Glauber dynamics of the Ising model with mixed couplings in a field on the honeycomb bilayer

Every site of the honeycomb bilayer (each site has 3 in-plane bonds and 1 interlayer bond) has a spin + or −. A configuration's weight has a factor 5/3 per in-plane bond with equal spins, 3/4 per interlayer bond with equal spins and 5 per +. At rate 1 each site is redrawn given the rest. Bound the generator's least nonzero decay rate Δ, for all large periodic systems whose sides are multiples of 6 cells.

All bounds and ranges are rounded outwards (lower limits down, upper ones up). The percentage width comes from the printed bounds.

Dobrushin's bound. A one-site difference between two coupled copies heals at rate 1. It spreads to a neighbour no faster than its influence, the total variation by which it changes that neighbour's law. So Δ ≥ 1 − Σ influence. Throughout, outside neighbours are treated as independent, even if shared or adjacent, which only adds cases. A site's law, as one neighbour (the partner) changes, with one row for each value of its odds:
other neighbours | odds +:− without the partner | P(+) if the partner is +, − | influence (decimals rounded up)
in-plane bond:
in-plane ++, interlayer + | 125:12 | 625/661, 25/29 | 0.0835
in-plane ++, interlayer − | 500:27 | 2500/2581, 100/109 | 0.0512
in-plane +−, interlayer + | 15:4 | 25/29, 9/13 | 64/377
in-plane +−, interlayer − | 20:3 | 100/109, 4/5 | 64/545
in-plane −−, interlayer + | 27:20 | 9/13, 81/181 | 576/2353
in-plane −−, interlayer − | 12:5 | 4/5, 36/61 | 64/305
interlayer bond:
in-plane +++ | 625:27 | 625/661, 2500/2581 | 0.0231
in-plane ++− | 25:3 | 25/29, 100/109 | 175/3161
in-plane +−− | 3:1 | 9/13, 4/5 | 7/65
in-plane −−− | 27:25 | 81/181, 36/61 | 0.1427
With the largest influences rounded up, 1 − (3·0.2448 + 1·0.1427) gives Δ ≥ 0.1229.

Pairs. Minus the generator is a sum H of projectors hₓ = 1 − (conditional average over site x), which commute unless adjacent, so H² ≥ H + Σ{h,h′} over bonds. Also {h,h′} ≥ −c(h + h′), with c the two sites' maximal correlation given the rest. The largest distinct values:
bond | their odds without each other | joint weights | c²
in-plane | 27:20, 27:20 | [[729,324], [324,400]] | 186624²/(1053·724·1053·724) = 0.0599
interlayer | 27:25, 27:25 | [[729,900], [900,625]] | 354375²/(1629·1525·1629·1525) = 0.02035
So the largest c on each bond equals the largest influence, and this gains nothing on Dobrushin.

The coefficient of h may depend on the other sites, which h leaves alone. An exact check shows {h,h′} + ah + a′h′ ≥ 0 with these a, listed by the site's odds without its partner, for partner +, −:
in-plane bond: 125:12 → 0.17, −0.03; 500:27 → 0.15, −0.05; 15:4 → 0.25, 0.01; 20:3 → 0.2, −0.01; 27:20 → 0.43, 0.15; 12:5 → 0.29, 0.1
interlayer bond: 625:27 → 0.03, 0.09; 25:3 → 0.05, 0.18; 27:25 → 0.07, 0.24; 3:1 → 0.07, 0.26
Over its bonds, a site's a add up, for example, to 3·0.17 + 0.03 = 0.54 amid in-plane +++, interlayer +; −0.03 + 2·0.25 + 0.05 = 0.52 amid in-plane ++−, interlayer +; −0.05 + 2·0.2 + 0.18 = 0.53 amid in-plane ++−, interlayer −; 2·0.01 + 0.43 + 0.07 = 0.52 amid in-plane +−−, interlayer +; −2·0.01 + 0.29 + 0.26 = 0.53 amid in-plane +−−, interlayer −; 3·0.15 + 0.07 = 0.52 amid in-plane −−−, interlayer +; 3·0.1 + 0.24 = 0.54 amid in-plane −−−, interlayer −. The largest possible sum is 0.54, so Δ ≥ 0.46.

Clusters. A semidefinite program shares the products in H² among the bonds and the connected sets of k sites, so that each set's Σb{h,h′} + Σah is ≥ 0 for every boundary. Then Δ ≥ 1 − Σa, summed over the sets that contain a site.
k | shapes | boundary cases | Δ ≥ (each a constant) | Δ ≥ (each a depends on the neighbours) | unknowns in the latter | seconds
2 | 2 | 31 | 0.1229 | 0.492 | 20 | 0.03
3 | 2 | 187 | 0.206 | 0.579 | 81 | 0.3
4 | 6 | 1097 | 0.319 | 0.657 | 207 | 11
Without the positive products of non-neighbours, k = 4 gives 0.539.

Upper bound. Δ ≤ ⟨H²⟩/⟨H⟩ for any test function. Take Σεₓuₓ, with u = 1, −1 on +, − and ε changing sign across interlayer bonds only. With dₓ = hₓuₓ, the ratio is 1 + 2Σ_bonds Re(ε*ε′)⟨dd′⟩/Σ_sites |ε|²⟨d²⟩. Each average lies between its extremes over all boundary conditions of a surrounding patch:
patch | ⟨d²⟩ | ⟨dd′⟩ in-plane | ⟨dd′⟩ interlayer | Δ ≤
8 sites (0.01 s) | 0.232 to 0.498 | −0.0623 to −0.0156 | 0.007 to 0.0248 | 0.892
10 sites (0.01 s) | 0.233 to 0.433 | −0.0616 to −0.0184 | 0.0071 to 0.0213 | 0.857
14 sites (0.02 s) | 0.236 to 0.311 | −0.0521 to −0.0214 | 0.0073 to 0.0161 | 0.771
20 sites (0.4 s) | 0.252 to 0.309 | −0.0291 to −0.0218 | 0.0075 to 0.0103 | 0.765
Per cell, the last is 1 + (−12·0.0218 − 4·0.0075)/(4·0.309). So 0.657 ≤ Δ ≤ 0.765, a width of 14% of the upper bound.